Casimir inequalities for the spin-(5/2, ½, ½) Heisenberg diamond chain

Each cell n ∈ ℤ has spins aₙ, bₙ and cₙ of lengths 5/2, ½ and ½ (ħ = 1), and

H = Σₙ [−2 (aₙ·bₙ + aₙ·cₙ + bₙ·aₙ₊₁ + cₙ·aₙ₊₁) + bₙ·cₙ].

Bound the ground-state energy per cell, e, in exact rationals by adding angular momenta.

Averaged over n, let x = ⟨aₙ·bₙ + aₙ·cₙ + bₙ·aₙ₊₁ + cₙ·aₙ₊₁⟩/4 and y = ⟨bₙ·cₙ⟩, so that e = −8x + y. A block here is two groups of spins, with one coupling inside each and one between them. The pairs in a group of total length A add up to [A(A + 1) − Σs(s + 1)]/2, and groups of lengths A ≥ B have a scalar product in [−B(A + 1), AB]. A block's lowest level, averaged over its images under the lattice's symmetries, is a linear inequality on the means, and a linear program combines these.

Single bonds give x ≤ 5/4 and y ≥ −3/4, so e ≥ −10 − 3/4 = −43/4 = −10.75.

Blocks of three spins:
- With b₁ + c₁ of length 0 or 1, −2 a₁·(b₁ + c₁) + 5 b₁·c₁ is at least 0 − 15/4 = −15/4 or −5 + 5/4 = −15/4, so −4x + 5y ≥ −15/4 (the last optimum had −35/4).
Then e = −(36/5)x + (1/5)(−4x + 5y) ≥ −9 − 3/4 = −39/4 = −9.75. An optimal point is x = 5/4, y = 1/4.

From above, take products of blocks in which two groups at full length are coupled to their least total spin. The projection theorem gives the moments, and a bond between blocks has their product. Periods of 1, 2 and 3 cells were searched.
- Single spins, repeated every cell: point a₁, b₁, c₁ up. Then x = 5/4 and y = 1/4, so e ≤ −39/4 = −9.75.

The bounds meet: e = −39/4 exactly, and the last trial state is a ground state. Every ground state has x = 5/4 and −4x + 5y = −15/4.